Boundary terms in a cluster bound for the infinite-U Hubbard model on the zigzag ladder at n = 1/3

Spin-½ electrons move on an infinite one-dimensional lattice, and the operators c are projected so that no site is doubly occupied. The bonds are of two types:
  α (first neighbours): j–(j+1), with t = 1
  β (second neighbours): j–(j+2), with t = −1
Each site has four bonds.

  H = −Σ_bonds t T_ij,

with T_ij = Σ_σ (c†_iσ c_jσ + h.c.) and n_i = n_i↑ + n_i↓. There are n = 1/3 electrons per site, and e is the ground-state energy per site.

Take 6 consecutive sites, numbered 1 to 6. Which equalities between the means of equivalent operators raise its lower bound on e most, starting from equal weights?

Bounds are rounded outwards (lower ones down, upper ones up). Gaps and percentages come from the printed numbers.

Averaging a ground state over the lattice's symmetries keeps its energy and gives equivalent terms equal means. So if a cluster operator h has the same total coefficient, for each type of term, as one cell of H − μ Σ n_i, then e − (1/3)μ = ⟨h⟩, which is at least the lowest level λ of h over all sectors of particle number and Sᶻ. Each bound has its own best μ, and a cluster's means refer to a mixture of the lowest states of h with the right density. The cluster has the bonds α 12 23 34 45 56, β 13 24 35 46. Equal weights give
  h = −0.2(T_12 + T_23 + T_34 + T_45 + T_56) + 0.25(T_13 + T_24 + T_35 + T_46) − μ[(1/6)(n_1 + n_2 + n_3 + n_4 + n_5 + n_6)],
and e ≥ −0.7897 at μ ≈ −0.87. The largest sector has 90 states. Some of the means that should agree are (uncertified)
  T_12 0.211, T_23 0.228, T_34 0.131;
  T_13 −0.428, T_24 −0.748;
  n_1 0.174, n_2 0.369, n_3 0.458.

Upper bounds come from trial states. Uncorrelated sites, filled at random, have energy 0. A Fermi sea with one fixed spin direction on each site (a net spin of 0.17 per site) gives e ≤ −0.6432. Matrix-product states of bond dimension 16, 40 and 100 give e ≤ −0.6402, −0.6426 and −0.6431, the last with Sᶻ = 1/6 per cell. A gap is the distance from a lower bound to −0.6432, relative to the energy 0.6432 gained over the uncorrelated sites.

If operators F and G are equivalent in the lattice, a multiple of F − G may be added to h, and the best one forces ⟨F⟩ = ⟨G⟩. Below, operators are averaged over the permutations generated by (1 6)(2 5)(3 4). We write S_i for the spin at i and S_ij = ½ c†_i σ c_j + h.c. (σ being the Pauli matrices). For the five types of operator whose means disagree most, among simple ones on up to three orbitals, imposing just the most violated relation gives
  T_13 − T_24, with mean 0.320: e ≥ −0.7644;
  n_3 − n_1, with mean 0.284: e ≥ −0.7516;
  n_2 T_13 − n_3 T_24, with mean 0.175: e ≥ −0.7668;
  n_3 n_4 − n_1 n_2, with mean 0.152: e ≥ −0.7668;
  n_1 T_24 − n_2 T_35, with mean 0.136: e ≥ −0.7793.
Each step below makes such trials and keeps the best, reoptimizing all coefficients.
step | F | G | ⟨F⟩, ⟨G⟩ before | both after | lower bound | its rise as a share of the starting gap
1 | n_3 | n_1 | 0.458, 0.174 | 0.293 | −0.7516 | 26%
2 | n_2 T_56 | n_1 T_45 | 0.219, 0.066 | 0.156 | −0.7371 | 10%
3 | T_23 | T_34 | 0.309, −0.059 | 0.127 | −0.7285 | 5.9%
4 | n_1 n_4 | n_2 n_5 | 0.105, 0.033 | 0.066 | −0.7174 | 7.6%
5 | T_13 | T_24 | −0.492, −0.575 | −0.568 | −0.7143 | 2.1%
6 | n_3 T_12 | n_1 T_23 | 0.102, 0.061 | 0.097 | −0.7102 | 2.8%
7 | S_3·S_14 | S_3·S_25 | −0.011, −0.023 | −0.015 | −0.7091 | 0.8%
8 | T_12 | T_34 | 0.182, 0.143 | 0.153 | −0.7080 | 0.8%
9 | T_14 | T_25 | −0.362, −0.408 | −0.360 | −0.7066 | 1.0%
10 | S_2·S_13 | S_3·S_24 | −0.016, −0.026 | −0.023 | −0.7057 | 0.6%
11 | n_3 | n_2 | 0.337, 0.325 | 0.333 | −0.7054 | 0.2%
12 | n_3 T_25 | n_2 T_14 | −0.081, −0.091 | −0.086 | −0.7051 | 0.2%
13 | n_2 T_45 | n_3 T_56 | −0.034, −0.047 | −0.042 | −0.7044 | 0.5%
14 | S_1·S_23 | S_2·S_34 | 0.026, 0.019 | 0.020 | −0.7038 | 0.4%
15 | n_1 T_25 | n_2 T_36 | −0.121, −0.139 | −0.135 | −0.7031 | 0.5%

At step 4 the largest mismatch, 0.099 between n_2 T_35 and n_3 T_46, would have gained 0.0052, against 0.0111 for the one kept. Steps 2, 4, 6, 7, 9, 10, 12, 13, 14 and 15 bring in operators that h did not contain. Rounded to three decimals, the final certificate, at μ = −1.216, adds to h
  0.239(n_3 − n_1) + 0.058(n_2 T_56 − n_1 T_45) − 0.063(T_23 − T_34) + 0.052(n_1 n_4 − n_2 n_5) + 0.039(T_13 − T_24) + 0.059(n_3 T_12 − n_1 T_23) + 0.378(S_3·S_14 − S_3·S_25) + 0.182(T_12 − T_34) + 0.17(T_14 − T_25) + 0.146(S_2·S_13 − S_3·S_24) + 0.147(n_3 − n_2) + 0.086(n_3 T_25 − n_2 T_14) + 0.07(n_2 T_45 − n_3 T_56) + 0.209(S_1·S_23 − S_2·S_34) + 0.086(n_1 T_25 − n_2 T_36).
With 0, 1, 2, … electrons the lowest levels are about 0.00, −0.298, −0.298, −0.298, −0.285, 0.12, 1.22. The proved minimum gives e ≥ −0.2984 − 1.216 × 1/3 ≥ −0.7038. A separate certificate, not shown, has less rounded coefficients, and its own minimum over all particle numbers gives −0.7031.

Optimizing the weights of H's terms imposes 5 relations and gives −0.7294. Whole families add to that:
family | more relations | lower bound | share of that gap closed
+ n_k T_ij | 14 | −0.7074 | 26%
+ S_k·S_ij | 14 | −0.7097 | 23%
+ n_i n_j | 4 | −0.7202 | 11%
+ S_i·S_j | 4 | −0.7229 | 7.5%
+ T_ij | 1 | −0.7271 | 2.7%
+ the families on up to two orbitals together | 9 | −0.7181 | 13%
+ the families on up to three orbitals together | 55 | −0.7004 | 34%
The single families' largest mismatches at the optimized weights are n_1 T_34 −0.028 against n_2 T_45 −0.073; S_1·S_45 0.046 against S_2·S_56 0.016; n_1 n_4 0.080 against n_2 n_5 0.053; S_2·S_5 0.006 against S_1·S_4 −0.013; T_14 −0.368 against T_25 −0.415.
The families n_k n_i n_j and n_k S_i·S_j, with 18 relations in all, gain next to nothing alone and have no row. The last row took 2 s from a warm start, and the 15 chosen relations reach 97% of its gain over their starting point.

The gap 0.0572 of the best bound splits among the terms of H by the difference of their uncertified means:
term | coefficient per site | mean in the bound | in the best trial state | part of the gap
T_ij on α bonds | −1 | 0.152 | 0.184 | −0.032
T_ij on β bonds | 1 | −0.548 | −0.459 | 0.089

Result: −0.7004 ≤ e ≤ −0.6432, a gap of 8.9%. The lower bound comes from adding the families on up to three orbitals together, by a separate certificate that is not shown.